Branching on symmetry in a 2-RDM bound: 8 electrons in 7 orbitals of the singlet FC1=C[C]1

The singlet C₃HF (SMILES FC1=C[C]1, with its heavy atoms numbered from the left). Bond lengths in Å: C2–C3 1.34; C3–C4 1.44; C2–C4 1.42. We keep 8 electrons in 7 localized RHF/6-31G orbitals, and freeze the other 20. Filled in the mean field: 1 = σ(C2–C4), 2 = p(F), 3 = π(C2–C3–C4), 4 = sp(C4). Empty: 5 = π*(C2–C3), 6 = π*(C3–C4), 7 = σ*(C2–C4).

H = Σ h_pq E_pq + ½ Σ (pq|rs)(E_pq E_rs − δ_qr E_ps), where E_pq = a_p†a_q + b_p†b_q, and a and b annihilate up and down electrons. Our bounds are for this finite model, defined by these rounded integrals, with h_pq = h_qp, (pq|rs) = (qp|rs) = (rs|pq) and all others zero. Repulsion integrals under 12 were replaced by their mean field. All energies are in millihartree.
h11 = −3700, h22 = −3037, h33 = −2920, h44 = −2907, h55 = −2549, h66 = −2783, h77 = −2772, h14 = −97, h17 = 8, h23 = −95, h25 = −4, h26 = −33, h35 = −296, h36 = 156, h47 = 157, h56 = −158
(11|11) = 695, (11|22) = 290, (11|33) = 429, (11|44) = 410, (11|55) = 428, (11|66) = 456, (11|77) = 625, (22|22) = 868, (22|33) = 258, (22|44) = 179, (22|55) = 320, (22|66) = 222, (22|77) = 281, (33|33) = 429, (33|44) = 324, (33|55) = 439, (33|66) = 394, (33|77) = 417, (44|44) = 646, (44|55) = 268, (44|66) = 509, (44|77) = 474, (55|55) = 495, (55|66) = 351, (55|77) = 406, (66|66) = 530, (66|77) = 493, (77|77) = 624
(13|13) = 30, (14|14) = 20, (15|15) = 26, (16|16) = 18, (17|17) = 150, (25|25) = 33, (34|34) = 15, (35|35) = 116, (36|36) = 81, (37|37) = 15, (46|46) = 76, (47|47) = 48, (56|56) = 41, (57|57) = 17, (67|67) = 30
(11|17) = 32, (11|25) = 25, (11|26) = 19, (11|35) = 93, (11|36) = −27, (11|47) = −63, (11|56) = 41, (22|17) = 59, (22|23) = 15, (22|25) = −118, (22|26) = −53, (22|35) = 68, (22|36) = 35, (22|47) = −23, (22|56) = 50, (33|17) = 22, (33|25) = 31, (33|36) = 25, (33|47) = −22, (44|17) = −111, (44|25) = 15, (44|26) = 24, (44|36) = −114, (44|47) = 35, (55|14) = −13, (55|17) = 71, (55|25) = 28, (55|35) = 12, (55|36) = 71, (55|47) = −28, (66|14) = 12, (66|17) = −80, (66|25) = 22, (66|26) = 22, (66|36) = −85, (77|17) = −17, (77|25) = 22, (77|26) = 21, (77|35) = 73, (77|36) = −49, (77|47) = −38, (77|56) = 36
(13|15) = 25, (13|46) = −18, (13|57) = 17, (13|67) = 23, (14|17) = −24, (14|36) = −13, (14|47) = −21, (15|37) = 12, (15|57) = 20, (15|67) = 14, (16|37) = 12, (16|46) = 19, (16|67) = −18, (17|23) = 14, (17|35) = 53, (17|36) = 69, (17|47) = −14, (17|56) = 29, (23|35) = 20, (25|26) = 13, (34|46) = −32, (35|47) = −20, (35|56) = 66, (37|57) = 12, (46|67) = −21

We want a narrow window on the energy E of the lowest singlet. Does symmetry help more than further positivity conditions? The variational 2-RDM (two-electron reduced density matrix) lower bound, or bootstrap, is a semidefinite program. Its unknowns are the one- and two-body moments (expectation values), and it minimizes ⟨H⟩ under conditions that the true state meets. The moments that it finds, the minimizer, need not be those of any state. They can be taken real, and averaged over spin rotations and the changes of orbitals' signs that leave H unchanged. We start with the sum rules ⟨N⟩ = 8, ⟨E_pq N⟩ = 8⟨E_pq⟩ and ⟨S²⟩ = 0, and with ⟨O†O⟩ ≥ 0 for every O that removes two electrons (the P condition), adds two (Q) or moves one (G). Our plan from the start is to branch on a symmetry. In the first step we compare that with some cheap conditions, and then we set a target for the gap. At each later step we try further conditions, going on to larger ones, up to a limit, if none gains much. We shortlist them by their results, and from that list keep the cheapest that meets the target, or else the cheapest that gains at least half as much as the best.

For orbital 1, say, α1 = a1†a1, β1 = b1†b1, α1′ = 1 − α1, n1 = E11, m1 = 2 − n1, S1 is its spin, and z1, s1 and d1 project on zero, single and double occupation. A configuration lists the number of electrons in each orbital. The upper bound comes from a trial state, here the lowest singlet eigenvector, at −15120.128. Its main configurations, with their weights rounded down, are 2222000 94.7%, 2202200 1.7%, 2220020 1.2%, 1212011 0.51%, 0222002 0.49%, 2202020 0.45%. Numbers are computed in floating point unless they are called proved. Proved bounds are rounded outwards. Unproved energies and gains can be off by 1 in their last digit, as we round them so that they add up. Working uses the printed numbers, an expectation value given without working uses the unrounded moments, and a 0 may be a small number rounded.

Step 1. P, Q and G give −15134.677, which leaves a gap of 14.549. We show a few of the moments, rounded, in units of 10⁻³. We mostly pick ones that differ a lot from the trial state's, or that a test below depends on.
moment | meaning | trial state | minimizer
z3 | π(C2–C3–C4) empty | 23 | 29
m3m4 | holes in π(C2–C3–C4) times holes in sp(C4) | 3 | 63
m4n5 | holes in sp(C4) times electrons in π*(C2–C3) | 4 | 59
n5n6 | electrons in π*(C2–C3) times electrons in π*(C3–C4) | 2 | 64
S3·S7 | spin correlation of π(C2–C3–C4) and σ*(C2–C4) | 2 | 4
E71² | a pair from σ(C2–C4) to σ*(C2–C4) | −143 | −168
E71E63 | electrons from σ(C2–C4) to σ*(C2–C4) and from π(C2–C3–C4) to π*(C3–C4) | −135 | −181
Against the trial state, the minimizer changes the terms of H that move no electrons by +17.49. Among the others, it saves most on moving two electrons from σ(C2–C4) and π(C2–C3–C4) to π*(C3–C4) and σ*(C2–C4) (−6.93), then a pair from σ(C2–C4) to σ*(C2–C4) (−3.83), then an electron from π(C2–C3–C4) to π*(C3–C4) (−3.44).
With K = n5 + n6 + n7 electrons excited, ⟨K(K − 1)⟩/⟨K⟩ would be 1 for double excitations alone. It is 1.07 in the trial state and 2.69 in the minimizer, whose excitations come in larger bunches.

To find the numbered tests, we scan thousands of simple inequalities at the minimizer, and pick a few that it breaks, favouring short ones with a large estimated gain.

(1) W = S1·S3 − S3·S7 vanishes unless π(C2–C3–C4) has an unpaired electron. If only orbital 1 has one too, W ≥ −¾, and if only 7 has, W ≥ −¼. If both have, W is 0 in the quartet and ±½√3 in the doublets. So, rounding down, W ≥ −⅞ s3.
⟨⅞ s3 + S1·S3 − S3·S7⟩ = ⅞(4) + (−5) − 4 = −5.5, which is impossible. The trial state gives 4.3.

Erdahl's T1 condition is ⟨O†O + OO†⟩ ≥ 0 for any sum O of products of three annihilators. The three-body terms cancel. T2 is like T1, but for products of a creator followed by two annihilators. Braces limit O to some orbitals. Three sets in braces give the orbitals for each of O's three factors. Doublet or quartet limits O to that spin. We can ask that a few orbitals have a positive reduced density matrix, with only the electron numbers and spins that the other orbitals can complete. Its higher moments are new unknowns, shared with any other condition on those orbitals.
A condition's cost is its number of Lagrange multipliers: one for an equation or inequality, and r(r + 1)/2 for each spin block with r rows, which makes 3724 for P, Q and G. Its least eigenvalue is that of its matrix at the current minimizer, in the moments' units, with a row for each distinct product of operators. Its gain is the rise in the bound when we add it and solve again. A density matrix has a row for each allowed state. Higher moments are chosen to make the least eigenvalue as large as possible, even where kept conditions share them.
To search for good orbitals for a type of condition, we estimate the gains of many choices, solve with up to three of the most promising, and list the best. Other candidates may just take the orbitals of a numbered test. In all we solve with 14 conditions, and list 6.
condition | cost | least eigenvalue | gain
density matrix of {1,3,7} | 105 | −0.38 | 1.160
(1) for every choice of orbitals | 210 | – | 0.504
quartet T1 on {1,3,4,5,6,7} | 210 | −3.9 | 2.201
T1 on {3,4,5,6} | 220 | −14 | 3.441
T2 on {1,3,6,7}†{5}{3,5,6} | 246 | −6.7 | 1.655
T1 on {4}{1,3,6}{3,4,5,6,7} | 321 | −8.2 | 3.825

Now consider symmetry. Every term of H changes the number of electrons in {1,4,7} by an even amount, so an eigenstate can be taken to have a definite parity there, which is that of the number of singly occupied orbitals.
{1,4,7} is even in the trial state, which requires four inequalities. The minimizer does worst on −s1 + s4 + s7 ≥ 0, with ⟨−s1 + s4 + s7⟩ = −11 + 9 + 10 = 8, which passes this test.

We can add the density matrix of such a set with both parities, or branch: solve once with only its even states and once with only its odd ones, and take the lower of the two bounds.
orbitals | both parities | even | odd | gain
{1,4,7} | −15132.868 | −15132.534 | −14929.629 | 2.143
As planned, we branch on {1,4,7}, which gains less than the best of the conditions above, even though we put a low cap on their cost. The density matrix with both parities already gives 1.809 of that gain. Adding all of T1 instead would gain 11.847 at a cost of 6958. The odd branch is already above the trial state, so only the even one needs more work, and its gap is 12.406. We set a target of 1.5. From now on, a density matrix keeps only the states that can occur in that branch.

Step 2. The unit is now 10⁻⁴.
moment | meaning | trial state | minimizer
z3 | π(C2–C3–C4) empty | 231 | 278
m3m4 | holes in π(C2–C3–C4) times holes in sp(C4) | 28 | 578
n5n6 | electrons in π*(C2–C3) times electrons in π*(C3–C4) | 21 | 608
S3·S7 | spin correlation of π(C2–C3–C4) and σ*(C2–C4) | 18 | 44
E71E63 | electrons from σ(C2–C4) to σ*(C2–C4) and from π(C2–C3–C4) to π*(C3–C4) | −1353 | −1871
⟨K(K − 1)⟩/⟨K⟩ is 2.60, against 1.07 in the trial state.

The negative eigenvalues of the whole T1 matrix, over spin orbitals, add up to −3641 in those units, with most weight on products of the orbitals 135 (9%), 467 (9%), 346 (7%) and 157 (6%). Those of T2 add up to −17981, led by 3†46 (3%), 6†35 (3%), 5†36 (3%) and 5†46 (3%).

(2) This tests the amplitude for moving a pair from π(C2–C3–C4) to π*(C3–C4) with the T2 operators u = b6†a3a5, v = b3†a3a5 and w = b3†a5a6, writing (u,v) for ⟨u†v + vu†⟩.
(u,u) = ⟨α3α5β6′ + α3′α5′β6⟩ = ⟨α5 − α3′α5 + α3′β6 − α5β6⟩ = 277 − 268 + 175 − 150 = 34
(v,v) = ⟨α3β3′α5 + α3′β3α5′⟩ = ⟨α3′ − α3′β3′ − α3′α5 + β3′α5⟩ = 302 − 278 − 268 + 252 = 8
(w,w) = ⟨β3′α5α6 + β3α5′α6′⟩ = ⟨1 − β3′ − α5 − α6 + β3′α5 + β3′α6 + α5α6⟩ = 10000 − 302 − 277 − 263 + 252 + 175 + 154 = 9739
(u,v) = ⟨b6†b3α3′ − b6†b3α5⟩ = −3 − (−34) = 31
(u,w) = ⟨a6†b6†b3a3⟩ = −778
(v,w) = ⟨a6†a3 − a6†a3β3′ − a6†a3α5⟩ = −4 − (−3) − (−9) = 8
For O = 14u − 9v + w, (O,O) = 196(34) + 81(8) + 9739 − 252(31) + 28(−778) − 18(8) = −12689, which is impossible. The trial state gives 3189.

(3) The spin of σ*(C2–C4) can couple to π(C2–C3–C4) only while that holds one electron, and S3·S7 is −¾ in a singlet and ¼ in a triplet. So S3·S7 ≤ ¼ s3.
⟨¼ s3 − S3·S7⟩ = ¼(50) − 44 = −31.5, which is impossible. The trial state gives 7.1. Mixing in 31.5/38.6 ≈ 82% of the trial state would repair it, so alone it can close at most that much of the gap.

(4) The spin of π(C2–C3–C4) can't pair fully with σ(C2–C4) and π*(C2–C3) at once. They have spin j ≤ 1, and its product with a spin ½ is at least −(j + 1)/2. So S3·(S1 + S5) ≥ −s3.
⟨s3 + S1·S3 + S3·S5⟩ = 50 + (−49) + (−24) = −23, which is impossible. The trial state gives 48. So alone it can close at most 23/71 ≈ 32% of the gap.

We solve with 18 conditions, and list 11.
condition | cost | least eigenvalue | gain
(3) alone | 1 | – | 0.404
(4) alone | 1 | – | 0.186
(2) with any coefficients | 6 | −46 | 1.124
T2 on {3,7} | 39 | −41 | 0.278
T2 on {3,5,6}†{5}{3,6} | 99 | −55 | 1.579
density matrix of {3,4,6} | 105 | −9.5 | 2.190
density matrix of {1,3,5} | 105 | −2.8 | 0.535
(2) for every choice of orbitals | 210 | – | 1.117
T1 on {3,4,5,6} | 220 | −123 | 3.088
density matrices of {3,4,5}, {3,4,6} and {4,5,6} | 315 | −15 | 2.766
T1 on {4}{1,3,6}{3,4,5,6,7} | 321 | −65 | 3.572
We keep the density matrix of {3,4,6}, and the gap falls to 10.216.

Step 3.
moment | meaning | trial state | minimizer
m1m3 | holes in σ(C2–C4) times holes in π(C2–C3–C4) | 99 | 277
m1m4 | holes in σ(C2–C4) times holes in sp(C4) | 13 | 274
m4n7 | holes in sp(C4) times electrons in σ*(C2–C4) | 56 | 335
n5n6 | electrons in π*(C2–C3) times electrons in π*(C3–C4) | 21 | 313
E61E73 | electrons from σ(C2–C4) to π*(C3–C4) and from π(C2–C3–C4) to σ*(C2–C4) | 355 | −51
⟨K(K − 1)⟩/⟨K⟩ is 2.13, against 1.07 in the trial state.

The negative eigenvalues of T1 add up to −3036, led by 135 (10%), 467 (9%), 157 (7%) and 346 (6%). Those of T2 add up to −12659, led by 7†35 (3%), 6†35 (3%), 3†15 (2%) and 5†46 (2%).

(5) X = α6 + α7 − α4′ takes integer values, so X(X − 1) ≥ 0.
⟨½X(X − 1)⟩ = ⟨α4′ − α4′α6 − α4′α7 + α6α7⟩ = 211 − 192 − 85 + 53 = −13, which is impossible. The trial state gives 12.1. So alone it can close at most 13/25.1 ≈ 52% of the gap.

(6) This tests the amplitude for moving a pair from σ(C2–C4) to π(C2–C3–C4) with the T2 operators u = a3†a1a7, v = b3†a1b7 and w = b1†b3a7.
(u,u) = ⟨α1α3′α7 + α1′α3α7′⟩ = ⟨α1′ − α1′α3′ − α1′α7 + α3′α7⟩ = 139 − 53 − 129 + 46 = 3
(v,v) = ⟨α1β3′β7 + α1′β3β7′⟩ = ⟨α1′ − α1′β3′ − α1′β7 + β3′β7⟩ = 139 − 86 − 85 + 46 = 14
(w,w) = ⟨β1′β3α7 + β1β3′α7′⟩ = ⟨β3′ − β1′β3′ + β1′α7 − β3′α7⟩ = 302 − 53 + 85 − 79 = 255
(u,v) = ⟨a3†b7†b3a7⟩ = −33
(u,w) = ⟨a3†b3†b1a1⟩ = 79
(v,w) = 0
For O = 4u + 2v − w, (O,O) = 16(3) + 4(14) + 255 + 16(−33) − 8(79) − 4(0) = −801, which is impossible. The trial state gives 215.

We solve with 17 conditions, and list 10.
condition | cost | least eigenvalue | gain
(5) alone | 1 | – | 0.081
T2 on {1,3}†{7}{1,3} | 46 | −47 | 0.746
density matrix of {3,5,6} | 105 | −4.2 | 1.224
density matrix of {1,3,7} | 105 | −3.7 | 1.179
density matrix of {4,6,7} | 105 | −1.7 | 0.778
quartet T1 on {1,3,4,5,6,7} | 210 | −41 | 2.748
T1 on {1,3,5,6} | 220 | −48 | 1.199
T2 on {1,4,7}†{3,5}{3,6} | 276 | −67 | 1.837
density matrices of {1,3,7}, {3,5,6} and {3,5,7} | 315 | −4.2 | 2.758
T1 on {4}{1,3,6}{3,4,5,6,7} | 321 | −58 | 2.455
We keep quartet T1 on {1,3,4,5,6,7}, and the gap falls to 7.468.

Step 4.
moment | meaning | trial state | minimizer
d6 | π*(C3–C4) doubly occupied | 177 | 240
m4n5 | holes in sp(C4) times electrons in π*(C2–C3) | 36 | 338
n5n6 | electrons in π*(C2–C3) times electrons in π*(C3–C4) | 21 | 376
S1·S5 | spin correlation of σ(C2–C4) and π*(C2–C3) | 7 | 29
E61E73 | electrons from σ(C2–C4) to π*(C3–C4) and from π(C2–C3–C4) to σ*(C2–C4) | 355 | 76
Against the trial state, the minimizer changes the terms of H that move no electrons by +10.87. Among the others, it saves most on moving two electrons from σ(C2–C4) and π(C2–C3–C4) to π*(C3–C4) and σ*(C2–C4) (−2.69), then a pair from π(C2–C3–C4) to π*(C3–C4) (−2.50), then two electrons from π(C2–C3–C4) and sp(C4) to π*(C2–C3) and σ*(C2–C4) (−1.90).
⟨K(K − 1)⟩/⟨K⟩ is 2.11, against 1.07 in the trial state.

The negative eigenvalues of T1 add up to −1577, led by 135 (9%), 467 (8%), 346 (5%) and 157 (5%). Those of T2 add up to −9034, led by 6†35 (4%), 3†45 (3%), 3†46 (3%) and 5†46 (3%).

(7) This tests the amplitude for moving two electrons from σ(C2–C4) and π*(C3–C4) to π(C2–C3–C4) and σ*(C2–C4) with the T2 operators u = b3†a3b7, v = b6†a6b7, w = b3†b1a6 and x = b1†a1b7.
(u,u) = ⟨α3β3′β7 + α3′β3β7′⟩ = ⟨α3′ − α3′β3′ − α3′β7 + β3′β7⟩ = 302 − 273 − 56 + 39 = 12
(v,v) = ⟨α6β6′β7 + α6′β6β7′⟩ = ⟨β6 − α6β6 + α6β7 − β6β7⟩ = 253 − 240 + 61 − 55 = 19
(w,w) = ⟨β1β3′α6 + β1′β3α6′⟩ = ⟨β1′ − β1′β3′ − β1′α6 + β3′α6⟩ = 131 − 37 − 72 + 139 = 161
(x,x) = ⟨α1β1′β7 + α1′β1β7′⟩ = ⟨α1′ − α1′β1′ − α1′β7 + β1′β7⟩ = 131 − 78 − 74 + 113 = 92
(u,v) = ⟨−a3†b6†b3a6⟩ = −5
(u,w) = ⟨−a3†b7†b1a6⟩ = −46
(u,x) = ⟨−a1†b3†b1a3⟩ = −27
(v,w) = ⟨−b3†b7†b6b1⟩ = 71
(v,x) = ⟨−a1†b6†b1a6⟩ = 3
(w,x) = 0
For O = 3u − 3v + 2w + x, (O,O) = 9(12) + 9(19) + 4(161) + 92 − 18(−5) + 12(−46) + 6(−27) − 12(71) − 6(3) + 4(0) = −479, which is impossible. The trial state gives 434. So alone it can close at most 479/913 ≈ 52% of the gap.

(8) The spin of σ(C2–C4) can couple to π*(C2–C3) only while that holds one electron. So S1·S5 ≤ ¼ s5.
⟨¼ s5 − S1·S5⟩ = ¼(61) − 29 = −13.75, which is impossible. The trial state gives 3.7. So alone it can close at most 13.75/17.45 ≈ 79% of the gap.

We solve with 35 conditions, and list 12. From a long list like this one we also drop some at random, but never the best of all.
condition | cost | least eigenvalue | gain
(7) alone | 1 | – | 0.181
(8) alone | 1 | – | 0.068
(7) with any coefficients | 10 | −21 | 0.184
density matrix of {1,5} | 15 | −7.0 | 0.068
T1 on {3,4,5,6} | 220 | −56 | 0.904
density matrices of {1,5,6}, {3,4,5} and {3,5,6} | 315 | −6.3 | 1.673
quartet T1 | 630 | −6.4 | 0.186
T2 on {1,3,5}†{1,3}{5,6,7} | 837 | −31 | 0.957
T1 on {1,3,5,6,7} | 875 | −50 | 1.727
density matrices of {1,3,5,6} and {3,4,5,6} | 1732 | −2.2 | 2.437
quartet T2 on {1,3,4,5,6,7}†{1,4,6,7}{3,4,6,7} | 1830 | −42 | 3.024
T1 on {1,3,6}{4,5,6,7}{1,3,4,5,7} | 2020 | −77 | 3.637
We keep the density matrices of {1,3,5,6} and {3,4,5,6}, and the gap falls to 5.031.

Step 5.
moment | meaning | trial state | minimizer
d7 | σ*(C2–C4) doubly occupied | 65 | 91
m1m4 | holes in σ(C2–C4) times holes in sp(C4) | 13 | 142
m4n7 | holes in sp(C4) times electrons in σ*(C2–C4) | 56 | 198
E71² | a pair from σ(C2–C4) to σ*(C2–C4) | −1426 | −1575
E74E35 | electrons from sp(C4) to σ*(C2–C4) and from π*(C2–C3) to π(C2–C3–C4) | −110 | −199
⟨K(K − 1)⟩/⟨K⟩ is 1.63, against 1.07 in the trial state.

The negative eigenvalues of T1 add up to −799, led by 467 (9%), 137 (8%), 135 (6%) and 346 (5%). Those of T2 add up to −4368, led by 7†35 (3%), 3†17 (3%), 7†37 (3%) and 3†37 (3%).

(9) This tests the amplitude for moving two electrons from sp(C4) and π*(C2–C3) to π(C2–C3–C4) and σ*(C2–C4) with the T2 operators u = b7†b3a7, v = b1†a1b3, w = b7†b1a5 and x = b7†a4b5.
(u,u) = ⟨β3α7β7′ + β3′α7′β7⟩ = ⟨α7 − β3′α7 + β3′β7 − α7β7⟩ = 129 − 48 + 35 − 91 = 25
(v,v) = ⟨α1β1′β3 + α1′β1β3′⟩ = ⟨β1′ − α1′β1′ + α1′β3′ − β1′β3′⟩ = 116 − 74 + 43 − 26 = 59
(w,w) = ⟨β1α5β7′ + β1′α5′β7⟩ = ⟨α5 − β1′α5 + β1′β7 − α5β7⟩ = 256 − 38 + 111 − 44 = 285
(x,x) = ⟨α4β5β7′ + α4′β5′β7⟩ = ⟨β5 − α4′β5 + α4′β7 − β5β7⟩ = 256 − 39 + 48 − 35 = 230
(u,v) = ⟨a1†b7†b1a7⟩ = 36
(u,w) = ⟨a7†b3†b1a5⟩ = −44
(u,x) = ⟨−a7†b3†b5a4⟩ = 55
(v,w) = 0
(v,x) = 0
(w,x) = ⟨−a4†b5†b1a5⟩ = −4
For O = 5u − 3v + w − x, (O,O) = 25(25) + 9(59) + 285 + 230 − 30(36) + 10(−44) − 10(55) − 6(0) + 6(0) − 2(−4) = −391, which is impossible. The trial state gives 348. So alone it can close at most 391/739 ≈ 53% of the gap.

T2′ extends T2 by letting each of its two squares add its own single annihilators, on any of the same orbitals, to O.
We solve with 18 conditions, and list 8.
condition | cost | least eigenvalue | gain
(9) alone | 1 | – | 0.195
density matrices of {1,3,7}, {1,4,6} and {2,3,6} | 315 | −2.3 | 0.744
T2 on {2,3,6} | 423 | −4.0 | 0.089
T2′ on {2,3,6} | 606 | −4.0 | 0.089
density matrix of {3,4,5,7} | 861 | −0.88 | 0.876
T1 on {1,3,4,5,6,7} | 2695 | −44 | 2.344
T2′ on {3,4,5,7} | 2928 | −32 | 0.441
T2 on {1,3,4,5,6,7}†{5,7}{1,3,6,7} | 4998 | −29 | 0.841
We keep T1 on {1,3,4,5,6,7}, and the gap falls to 2.687.

Step 6.
moment | meaning | trial state | minimizer
z2 | p(F) empty | 4 | 8
m4n5 | holes in sp(C4) times electrons in π*(C2–C3) | 36 | 98
n5n6 | electrons in π*(C2–C3) times electrons in π*(C3–C4) | 21 | 76
S2·S6 | spin correlation of p(F) and π*(C3–C4) | 0 | −5
E71² | a pair from σ(C2–C4) to σ*(C2–C4) | −1426 | −1492
⟨K(K − 1)⟩/⟨K⟩ is 1.30, against 1.07 in the trial state.

The negative eigenvalues of T1 add up to −163, led by 235 (15%), 356 (12%), 277 (5%) and 255 (5%). Those of T2 add up to −1291, led by 3†37 (3%), 3†13 (3%), 6†37 (3%) and 1†27 (3%).

(10) This tests the amplitude for moving an electron from p(F) to π(C2–C3–C4) with the T2 operators u = b2†a2a6, v = b6†a2a6, w = b2†a3a6 and x = b3†a2a6.
(u,u) = ⟨α2β2′α6 + α2′β2α6′⟩ = ⟨α2′ − α2′β2′ − α2′α6 + β2′α6⟩ = 1
(v,v) = ⟨α2α6β6′ + α2′α6′β6⟩ = ⟨α6 − α2′α6 + α2′β6 − α6β6⟩ = 26
(w,w) = ⟨β2′α3α6 + β2α3′α6′⟩ = ⟨α3′ − β2′α3′ + β2′α6 − α3′α6⟩ = 203
(x,x) = ⟨α2β3′α6 + α2′β3α6′⟩ = ⟨α2′ − α2′β3′ − α2′α6 + β3′α6⟩ = 69
(u,v) = ⟨b6†b2α2′ − b6†b2α6⟩ = 6
(u,w) = ⟨−a3†a2 + a3†a2β2′ + a3†a2α6⟩ = −25
(u,x) = ⟨b3†b2α2′ − b3†b2α6⟩ = −1
(v,w) = ⟨−a3†b6†b2a2⟩ = 0
(v,x) = ⟨b6†b3α2′ − b6†b3α6⟩ = 1
(w,x) = ⟨−a3†b3†b2a2⟩ = −30
For O = 16u − 3v + 2w + x, (O,O) = 256(1) + 9(26) + 4(203) + 69 − 96(6) + 64(−25) + 32(−1) − 12(0) − 6(1) + 4(−30) = −963, which is impossible. The trial state gives 349.

We solve with 13 conditions, and list 10.
condition | cost | least eigenvalue | gain
(10) for every choice of orbitals | 210 | – | 0.040
density matrices of {1,2,3}, {1,3,7}, {2,3,5} and {2,3,6} | 420 | −0.31 | 0.176
density matrix of {2,3,5,6} | 462 | −0.97 | 0.393
density matrix of {3,4,5,7} | 861 | −0.14 | 0.093
T2 on {2,3,5,6}†{1,7}{3,5,6} | 1476 | −8.2 | 0.145
all of T1 | 6958 | −15 | 0.422
T2′ on {1,3,5,6,7} | 10455 | −17 | 0.466
T2′ on {1,2,3,5,6,7}†{1,3,5,6}{3,5,6,7} | 13155 | −19 | 0.648
T2′ on {1,3,4,5,6,7} | 30201 | −28 | 2.064
T2 on {1,3,5,6,7}†{1,3,4,5,6,7}{2,3,4,5,6,7} | 33295 | −17 | 0.880
The last addition has cut the gain of the density matrix of {3,4,5,7} from 0.876 to 0.093. We keep T2′ on {1,3,4,5,6,7}, and the gap falls to 0.623.

That meets the target. Without branching, the same additions and the density matrix of {1,4,7} with both parities would leave 0.623. For comparison, the even branch would leave 2.603 with all of T1 at a cost of 6958, or 0.281 with all of T2′ at a cost of 74781.

For the conditions that we kept, the Lagrange multipliers write H as a constant plus terms with nonnegative expectation values (a sum-of-squares certificate, too long to print). Rounding them and the trial state, checking in exact arithmetic and rounding the result outwards proves that the odd branch is at least −14929.630, and that −15120.752 ≤ E ≤ −15120.127.
Evaluating the certificate in the trial state shows where the remaining gap is, rounded so as to add up: 0.028 in P, 0.110 in Q, 0.203 in G, 0.010 in T1 on {1,3,4,5,6,7} and 0.272 in T2′ on {1,3,4,5,6,7}. The other conditions have under 0.001 each.